The magnetic field that flips a spin in a two-electron centre of charge 14 with g = 4

In atomic units and in the continuum, two electrons with g-factor 4 have H = Σ ((pᵢ + B × rᵢ/2)²/2 − 14/rᵢ + 2B·sᵢ) + 1/r₁₂. Bound B*, the infimum of the field strengths at which the lowest triplet is below the lowest singlet.

Final and intermediate bounds are rounded outwards (lower ones down, upper ones up), with their coefficients rounded in the safe direction. Gaps come from the printed bounds.

1. Triplets from below. Drop the repulsion, so that a triplet fills two different orbitals. With m the angular momentum along B and ρ the distance from that axis, the field adds mB/2 + B²ρ²/8, so levels with m = 0 can only rise. For m ≠ 0, (m² − 1)/ρ² + B²ρ²/4 ≥ B√(m² − 1) ≥ B(|m| − 1) gives (m/ρ + Bρ/2)² ≥ 1/ρ² − B, so those lie at most B/2 below the field-free 2p level. The two lowest orbitals are at least −98 and −49/2 − B/2, and with their spins a triplet has at least −245/2 − 5B/2.

2. A singlet. Two electrons in e^(−13.7r) repel by 5·13.7/8 and have ⟨ρ²⟩ = 2/13.7², so their energy is 13.7² − (28 − 5/8)·13.7 + B²/(2·13.7²) ≤ −187.3 + 0.00267B². Since −187.3 + 0.00267·25.2² ≤ −245/2 − (5/2)·25.2, no triplet is lower up to B = 25.2.

3. Singlets from below. By the diamagnetic inequality, no singlet lies below the field-free ground state. There the repulsion is at least 1/⟨r₁₂⟩ = 32/5 times the projector on the bare 1s² (Bazley), and the next bare level is 147/2 higher. That gives −196 + min(32/5, 147/2) ≥ −189.6.

4. A triplet at B = 35. e^(−14r) has 14²/2 − 14·14 + 35²/(4·14²) ≤ −96.43, and (x − iy)e^(−9r), with ⟨ρ²⟩ = 6/9², has 9²/2 − 14·9/2 − 35/2 + 3·35²/(4·9²) ≤ −28.65. They are orthogonal and exchange only lowers their determinant, so by Newton's theorem they repel by at most the second's ⟨1/r⟩ = 9/2. With both spins down the total is at most −96.43 − 28.65 + 4.5 − 70 = −190.58 < −189.6, below every singlet.

Result: 25.2 ≤ B* ≤ 35. The gap is 28.0% of the upper bound, 35.

Second case. Two electrons with g-factor 6 have H = Σ ((pᵢ + B × rᵢ/2)²/2 − 14/rᵢ + 3B·sᵢ) + 1/r₁₂.

1. Triplets from below. The two lowest orbitals are at least −98 and −49/2 − B/2, and with their spins a triplet has at least −245/2 − 7B/2.

2. A singlet. Two electrons in e^(−13.7r) repel by 5·13.7/8 and have ⟨ρ²⟩ = 2/13.7², so their energy is 13.7² − (28 − 5/8)·13.7 + B²/(2·13.7²) ≤ −187.3 + 0.00267B². Since −187.3 + 0.00267·18.2² ≤ −245/2 − (7/2)·18.2, no triplet is lower up to B = 18.2.

3. Singlets from below. As in the last case.

4. A triplet at B = 23. e^(−14r) has 14²/2 − 14·14 + 23²/(4·14²) ≤ −97.32, and (x − iy)e^(−8r), with ⟨ρ²⟩ = 6/8², has 8²/2 − 14·8/2 − 23/2 + 3·23²/(4·8²) ≤ −29.30. They are orthogonal and exchange only lowers their determinant, so by Newton's theorem they repel by at most the second's ⟨1/r⟩ = 8/2. With both spins down the total is at most −97.32 − 29.30 + 4 − 69 = −191.62 < −189.6, below every singlet.

Result: 18.2 ≤ B* ≤ 23. The gap is 20.9% of the upper bound, 23.

Third case. Two electrons with g-factor 10 have H = Σ ((pᵢ + B × rᵢ/2)²/2 − 14/rᵢ + 5B·sᵢ) + 1/r₁₂.

1. Triplets from below. The two lowest orbitals are at least −98 and −49/2 − B/2, and with their spins a triplet has at least −245/2 − 11B/2.

2. A singlet. Two electrons in e^(−13.7r) repel by 5·13.7/8 and have ⟨ρ²⟩ = 2/13.7², so their energy is 13.7² − (28 − 5/8)·13.7 + B²/(2·13.7²) ≤ −187.3 + 0.00267B². Since −187.3 + 0.00267·11.7² ≤ −245/2 − (11/2)·11.7, no triplet is lower up to B = 11.7.

3. Singlets from below. As in the last case.

4. A triplet at B = 14. e^(−14r) has 14²/2 − 14·14 + 14²/(4·14²) ≤ −97.75, and (x − iy)e^(−7r), with ⟨ρ²⟩ = 6/7², has 7²/2 − 14·7/2 − 14/2 + 3·14²/(4·7²) ≤ −28.5. They are orthogonal and exchange only lowers their determinant, so by Newton's theorem they repel by at most the second's ⟨1/r⟩ = 7/2. With both spins down the total is at most −97.75 − 28.5 + 3.5 − 70 = −192.75 < −189.6, below every singlet.

Result: 11.7 ≤ B* ≤ 14. The gap is 16.4% of the upper bound, 14.